A particle in a polyiamond of 38 triangles

·· ·· ·· ·· ·· ▲A ·· ▲B ·· ··
·· ·· ·· ▼C ▲D ▼E ▲F ▼G ▲H ··
·· ·· ▼I ▲J ▼K ▲L ▼M ▲N ▼O ▲P
▲Q ▼R ▲S ▼T ▲U ▼V ▲W ▼X ▲Y ▼Z
▼a ▲b ▼c ▲d ▼e ▲f ▼g ▲h ▼i ▲j
·· ▼k ·· ·· ·· ·· ·· ▼l ·· ··

These equilateral triangles of side 1 are joined along their common edges. Bound the lowest eigenvalue λ₁ of the continuum −∇² with hard walls. Which corners limit the accuracy?

Bounds are rounded outwards (lower ones down, upper ones up), and the tabulated levels μ are rounded down. Gaps come from the printed bounds.

The area is 19√3/2, so Faber–Krahn gives λ₁ ≥ 1.104. Along the three lattice directions, chord lengths ℓ are at most (5, 5, 5) in V; (5, 5, 4) in K, L, M, W, X and g; (5, 4, 4) in N. Each chord costs at least π²/ℓ², |∇ψ|² is 2/3 of the three squared derivatives' sum, and no triangle, listed or not, has a smaller Σ1/ℓ² than the first, so λ₁ ≥ (2π²/3)(1/25 + 1/25 + 1/25) ≥ 0.7895.

Crouzeix–Raviart functions are linear on each triangle and match only at edge midpoints. Their lowest level μ obeys μu = 16u − 4s, where s sums u over the other edges of an edge's two triangles. By Collatz–Wielandt, the largest s/u for any positive u on the 46 inner edges bounds μ from below:

edge | u | s | s/u ≤
AE | 25 | 43 + 49 = 92 | 3.680
BG | 19 | 44 + 26 = 70 | 3.685
CD | 27 | 43 + 57 = 100 | 3.704
DE | 43 | 25 + 27 + 57 + 49 = 158 | 3.675
DK | 57 | 27 + 43 + 61 + 79 = 210 | 3.685
EF | 49 | 25 + 43 + 44 + 69 = 181 | 3.694
FG | 44 | 19 + 49 + 69 + 26 = 163 | 3.705
FM | 69 | 49 + 44 + 85 + 77 = 255 | 3.696
GH | 26 | 19 + 44 + 31 = 94 | 3.616
HO | 31 | 26 + 57 + 29 = 112 | 3.613
IJ | 32 | 61 + 56 = 117 | 3.657
JK | 61 | 57 + 32 + 56 + 79 = 224 | 3.673
JT | 56 | 32 + 61 + 47 + 65 = 205 | 3.661
KL | 79 | 57 + 61 + 85 + 89 = 292 | 3.697
LM | 85 | 69 + 79 + 89 + 77 = 314 | 3.695
LV | 89 | 79 + 85 + 80 + 85 = 329 | 3.697
MN | 77 | 69 + 85 + 57 + 74 = 285 | 3.702
NO | 57 | 31 + 77 + 74 + 29 = 211 | 3.702
NX | 74 | 77 + 57 + 78 + 61 = 273 | 3.690
OP | 29 | 31 + 57 + 17 = 105 | 3.621
PZ | 17 | 29 + 33 = 62 | 3.648
QR | 8 | 5 + 23 = 28 | 3.500
Qa | 5 | 8 + 9 = 17 | 3.400
RS | 23 | 8 + 47 + 30 = 85 | 3.696
ST | 47 | 56 + 23 + 30 + 65 = 174 | 3.703
Sc | 30 | 23 + 47 + 19 + 22 = 111 | 3.700
TU | 65 | 56 + 47 + 80 + 57 = 240 | 3.693
UV | 80 | 89 + 65 + 57 + 85 = 296 | 3.700
Ue | 57 | 65 + 80 + 31 + 35 = 211 | 3.702
VW | 85 | 89 + 80 + 78 + 67 = 314 | 3.695
WX | 78 | 74 + 85 + 67 + 61 = 287 | 3.680
Wg | 67 | 85 + 78 + 40 + 45 = 248 | 3.702
XY | 61 | 74 + 78 + 33 + 41 = 226 | 3.705
YZ | 33 | 17 + 61 + 41 = 119 | 3.607
Yi | 41 | 61 + 33 + 35 + 21 = 150 | 3.659
ab | 9 | 5 + 19 + 8 = 32 | 3.556
bc | 19 | 30 + 9 + 8 + 22 = 69 | 3.632
bk | 8 | 9 + 19 = 28 | 3.500
cd | 22 | 30 + 19 + 31 = 80 | 3.637
de | 31 | 57 + 22 + 35 = 114 | 3.678
ef | 35 | 57 + 31 + 40 = 128 | 3.658
fg | 40 | 67 + 35 + 45 = 147 | 3.675
gh | 45 | 67 + 40 + 35 + 22 = 164 | 3.645
hi | 35 | 41 + 45 + 22 + 21 = 129 | 3.686
hl | 22 | 45 + 35 = 80 | 3.637
ij | 21 | 41 + 35 = 76 | 3.620

So μ ≥ 16 − 4×226/61 = 72/61, from XY. Liu's bound 1/λ₁ ≤ 1/μ + (0.1893h)² allows for what such functions miss on triangles of side h. With h = 1 it gives λ₁ ≥ 1.132. From above, take a continuous piecewise linear ψ with these values on the lattice with h = 1/2, where dots lie on the wall:

                         ·       ·
                       ·   ·   ·   ·
             ·   ·   ·   3   ·   2   ·
               ·   3   6   8   7   5   ·
         ·   ·   ·   8  12  13  11   6   ·
           ·   3   9  15  17  16  12   6   ·
     ·   ·   ·   8  14  18  19  16  11   4   ·
   ·   1   3   7  12  16  18  17  13   6   ·
 ·   1   2   5   8  12  14  14  12   7   ·
   ·   1   2   4   6   7   8   8   6   2   ·
     ·   1   ·   ·   ·   ·   ·   2   ·   ·   ·
       ·   ·                   ·   ·
         ·                       ·

With Σψ² = 5487 and Σψψ′ = 14905 over neighbouring pairs, λ₁ ≤ 32(16461 − 14905)/(16461 + 14905) ≤ 1.588. On finer meshes, the same two methods give:

h | edges | μ | lower | upper | gap/upper | time
1/2 | 206 | 1.386 | 1.369 | 1.576 | 13% | 10 ms
1/4 | 868 | 1.436609 | 1.432 | 1.507 | 5.0% | 20 ms
1/8 | 3560 | 1.4559 | 1.454 | 1.484 | 2.0% | 70 ms
1/16 | 14416 | 1.4635 | 1.463 | 1.475 | 0.81% | 0.8 s (also bounding λ₂ to λ₅)

The finest mesh also proves λ₂ ≥ ρ = 3.23. For a normalized trial state u of energy Λ < ρ and a field σ with div σ = −Λu, let η² = ∫|σ − ∇u|². Lehmann–Goerisch gives 1/λ₁ ≤ 1/Λ + ρη²/(Λ²(ρ − Λ)).

degree | triangles | η² | lower | upper Λ | gap/upper | time
2 | 152 | 0.021 | 1.446 | 1.484 | 2.6% | 10 ms
4 | 152 | 0.0053 | 1.4625 | 1.4722 | 0.66% | 20 ms
2 | 304, graded | 0.0028 | 1.4662 | 1.4714 | 0.35% | 20 ms
4 | 456, graded | 2.5×10⁻⁵ | 1.468870 | 1.4689161 | 0.0031% | 70 ms

At a corner of angle θ, ψ grows as r to the power 180°/θ. With degree 4 and no grading, the small triangles that touch singular corners hold these shares of η²:

corner shared by | angle | exponent | share
CDIJK | 300° | 3/5 | 35.1%
IJRST | 300° | 3/5 | 28.2%
ABEFG | 300° | 3/5 | 24.2%
fghl | 240° | 3/4 | 4.2%
YZij | 240° | 3/4 | 3.3%
ACDE | 240° | 3/4 | 2.3%
hijl | 240° | 3/4 | 1.7%
bcdk | 240° | 3/4 | 0.7%
the other three together | – | – | <0.1%

The rest of the mesh holds 0.3%.